Frustrating spins 2 on a triangular bipyramid

All 5 sites have spin s = 2. H = Σ J Sᵢ·Sⱼ over 9 bonds:
J = 2 on 1–2, 2–3
J = 1 on 1–4, 1–5, 3–4, 3–5
J = x on 1–3, 2–4, 2–5
As x rises from 0, bound the first point x* at which the ground state's total spin changes.

Bounds are rounded outwards (lower ones down, upper ones up), and the intercepts and slopes of the states' lines are rounded up. Percentages come from the printed bounds.

Write H = A + xB. For x ≤ 0, Lieb–Mattis applies to the sublattices {1,3} and {2,4,5}, of spins 2×2 = 4 and 3×2 = 6, so S = 2. Let E be the lowest energy with S = 2, and F that of the other 10 sectors. Certified diagonalization (<0.1 s) gives, at x = 0:
S | multiplets | energy ≥ | slope ⟨B⟩ ≤
0 | 16 | −30.001 | 8.001
1 | 45 | −33.749 | 9.907
2 | 65 | −37.559 | 11.854
3 | 70 | −33.877 | 11.637
4 | 64 | −28.927 | 11.360
5 | 51 | −22.663 | 11.044
The 5 sectors left out have energy ≥ −15.014.

Split B into solvable pieces, with S(…) summing spins:
  S₂·S(4,5) ≥ −2×(4 + 1) = −10
  S₁·S₃ ≥ −2×(2 + 1) = −6
So B ≥ −10 − 6 = −16. By Weyl, F ≥ −33.877 − 16x while E's state at x = 0 gives E ≤ −37.558 + 11.854x, so x* ≥ 3.681/27.854 ≥ 0.132.

E and F are concave, so they lie above their chords and below their states' lines ⟨A⟩ + x⟨B⟩. The spin holds while one of E's lines is under F's chords, and has changed once one of F's lines is under E's chords.
x = 2: E ≥ −32.001 with line 0.001 − 15.999x, and F ≥ −31.001 (S = 1) with line −0.999 − 14.999x.
  −37.558 + 11.854x minus F's chord is −3.681 at 0 and 17.151 at 2, so x* ≥ 2×3.681/20.832 ≥ 0.35.
x = 1: E ≥ −26.001 with line −36.666 + 10.667x, and F ≥ −25.001 (S = 1) with line −30.249 + 5.251x.
  [0, 1] is safe: at worst, at 1, −25.999 < −25.001.
  −36.666 + 10.667x minus F's chord is −0.998 at 1 and 15.669 at 2, so x* ≥ 1 + 1×0.998/16.667 ≥ 1.05.
x = 1.5: E ≥ −24.001 with line 0.001 − 15.999x, and F ≥ −23.501 (S = 1) with line −0.999 − 14.999x.
  −36.666 + 10.667x minus F's chord is −0.998 at 1 and 2.8355 at 1.5, so x* ≥ 1 + 0.5×0.998/3.8335 ≥ 1.13.
x = 1.2: E ≥ −24.028 with line −34.458 + 8.693x, and F ≥ −23.993 (S = 1) with line −29.718 + 4.772x.
  [1, 1.2] is safe: at worst, at 1.2, −24.026 < −23.993.
  −34.458 + 8.693x minus F's chord is −0.0334 at 1.2 and 2.0825 at 1.5, so x* ≥ 1.2 + 0.3×0.0334/2.1159 ≥ 1.20.
x = 1.4: E ≥ −22.6819 with line −29.1852 + 4.6453x, and F ≥ −23.1183 (S = 1) with line −28.5656 + 3.8911x.
  −34.458 + 8.693x minus F's chord is −0.0334 at 1.2 and 0.8305 at 1.4, so x* ≥ 1.2 + 0.2×0.0334/0.8639 ≥ 1.207.
  −29.718 + 4.772x minus E's chord is 0.0364 at 1.2 and −0.3553 at 1.4, so x* ≤ 1.2 + 0.2×0.0364/0.3917 ≤ 1.219.
x = 1.21: E ≥ −23.9417 with line −34.2597 + 8.5274x, and F ≥ −23.9453 (S = 1) with line −29.6793 + 4.739x.
  −34.2597 + 8.5274x minus F's chord is −0.03382 at 1.2 and 0.003754 at 1.21, so x* ≥ 1.2 + 0.01×0.03382/0.037574 ≥ 1.2090.
  −29.6793 + 4.739x minus E's chord is 0.0355 at 1.2 and −0.00341 at 1.21, so x* ≤ 1.2 + 0.01×0.0355/0.03891 ≤ 1.2092.

So 1.2090 ≤ x* ≤ 1.2092. The width is 0.017% of the lower end, and Weyl's bound reached 11% of that end. To first order in x, S = 1 would cross at (−33.749 + 37.559)/(11.854 − 9.907) ≈ 1.96. Classical spins start to cant near 1.00. Further diagonalization finds a ground state with S = 1 at x = 1.22; S = 2 at x = 1.5, 2, 3, 5 and 10.